Free energy of a mixed-spin Heisenberg cluster of five sites

Quantum spins a, b of size 3/2 and c, d, e of size 5/2 have H = ΣJ S·S′ = 3 (a·c + a·d + a·e + b·c + b·d + b·e). With ħ and Boltzmann's constant 1, bound F = −T ln Z at T = 15.

Bounds are rounded outwards (lower ones down, upper ones up), and the gaps between them come from the printed numbers.

There are 4² × 6³ = 3456 states. With X = S(S + 1) = 15/4 and 35/4, the means mₙ of Hⁿ over them are m₁ = 0, m₂ = ΣJ²XX′/3 = (6×9×(15/4)×(35/4))/3 = 4725/8 and, with no triangles, m₃ = −ΣJ³XX′/6 = −(6×27×(15/4)×(35/4))/6 = −14175/16. Exact integer traces give the next ones as 37135665/32, −363035925/64, 450094542345/128.

Adding angular momenta, 3 a·(c + d + e) ≥ −153/4 and 3 b·(c + d + e) ≥ −153/4, so H ≥ −153/2. Parallel spins give the ceiling 135/2.

Z/3456 is the mean over the spectrum of φ(x) = exp(−(1/15)x), whose derivatives alternate in sign. A Gauss, Radau or Lobatto rule replaces the spectrum by a few weighted nodes with the same first K moments. It fixes none, one or both of those two ends as nodes, and the others are the roots of an orthogonal polynomial. By Hermite's remainder it overestimates Z if it has a node at −153/2, and otherwise underestimates it.
K = 2: Radau gives (175/1909) φ(−153/2) + 0.9083 φ(525/68) ≈ 15.036 + 0.543, so F ≥ −163.407.
   Radau gives (54/61) φ(−35/4) + (7/61) φ(135/2) ≈ 1.58636 + 0.00127, so F ≤ −129.151.
K = 3: Lobatto gives 0.04829 φ(−153/2) + 0.8843 φ(−525/542) + 0.06742 φ(135/2) ≈ 7.921 + 0.943 + 0.001, so F ≥ −154.950.
   Gauss, from the roots of 8x² + 12x − 4725, gives 0.484577 φ((−3 − 3√1051)/4) + 0.51542 φ((−3 + 3√1051)/4) ≈ 2.57662 + 0.10713, so F ≤ −137.026.
K = 4: Radau, from the roots of 15250x² − 288106x − 6606075, gives 0.022936 φ(−153/2) + 0.65205 φ(−13.41) + 0.32501 φ(32.30) ≈ 3.762 + 1.594 + 0.038, so F ≥ −147.498.
   Radau, from the roots of 2410x² + 58494x − 943215, gives 0.280293 φ(−35.3445) + 0.68537 φ(11.073) + 0.034334 φ(135/2) ≈ 2.9576 + 0.3276 + 0.0004, so F ≤ −140.061.
K = 5: Lobatto, from the roots of x² + 3.96661x − 411.043, gives 0.0144152 φ(−153/2) + 0.446571 φ(−22.3543) + 0.515102 φ(18.3877) + 0.0239114 φ(135/2) ≈ 2.3644 + 1.9820 + 0.1512 + 0.0003, so F ≥ −144.773.
   Gauss, from the roots of x³ + 4.20628x² − 1958.54x − 1598.40, gives 0.138749 φ(−46.0147) + 0.69811 φ(−0.8150) + 0.16314 φ(42.62) ≈ 2.9819 + 0.7371 + 0.0095, so F ≤ −141.958.
K = 6: Radau, from the roots of x³ − 24.0115x² − 1425.44x + 10625.1, gives 0.0094817 φ(−153/2) + 0.267028 φ(−31.6445) + 0.62335 φ(6.8844) + 0.1001 φ(48.77) ≈ 1.5552 + 2.2017 + 0.3939 + 0.0039, so F ≥ −143.582.
   Radau, from the roots of x³ + 35.97347x² − 1187.507x − 14031.30, gives 0.0785098 φ(−53.3114) + 0.58256 φ(−9.725) + 0.32215 φ(27.06) + 0.016778 φ(135/2) ≈ 2.7444 + 1.1141 + 0.0530 + 0.0002, so F ≤ −142.677.

Twenty traces took 6 s. Gaps are relative to −T ln 3456 − F, which is 20.9 at the last row's midpoint, and K = 11 is skipped.
K | F ≥ | F ≤ | gap
6 | −143.582 | −142.677 | 4.3%
7 | −143.225 | −142.962 | 1.3%
8 | −143.130 | −143.061 | 0.33%
9 | −143.104 | −143.087 | 0.081%
10 | −143.0978 | −143.0943 | 0.017%
12 | −143.09624 | −143.09612 | 0.00057%
13 | −143.096194 | −143.096174 | 9.6×10⁻⁵%
For the lower bound at K = 6, the bond-by-bond floor −189/2 gives −144.311.

The susceptibility has χT = tr M²e^(−H/T)/Z, with M = ΣSᶻ. The same rules bound that trace, on the spectrum weighted by M², and it is divided by the opposite bound on Z. The mean of M² over all states is ΣX/3 = 45/4, that of M²H is (2/9)ΣJXX′ = 525/4, and higher powers of H give 295575/32, 15599115/64, 2649857175/128, 172530635445/256. With K = 12:
T | F ≥ | F ≤ | χT ≥ | χT ≤
60 | −493.857 | −493.856 | 9.403 | 9.404
30 | −254.591 | −254.590 | 8.161 | 8.162
15 | −143.097 | −143.096 | 7.035 | 7.036
15/2 | −99.72 | −99.68 | 7.10 | 7.19
15/4 | −86.00 | −85.27 | 6.39 | 9.50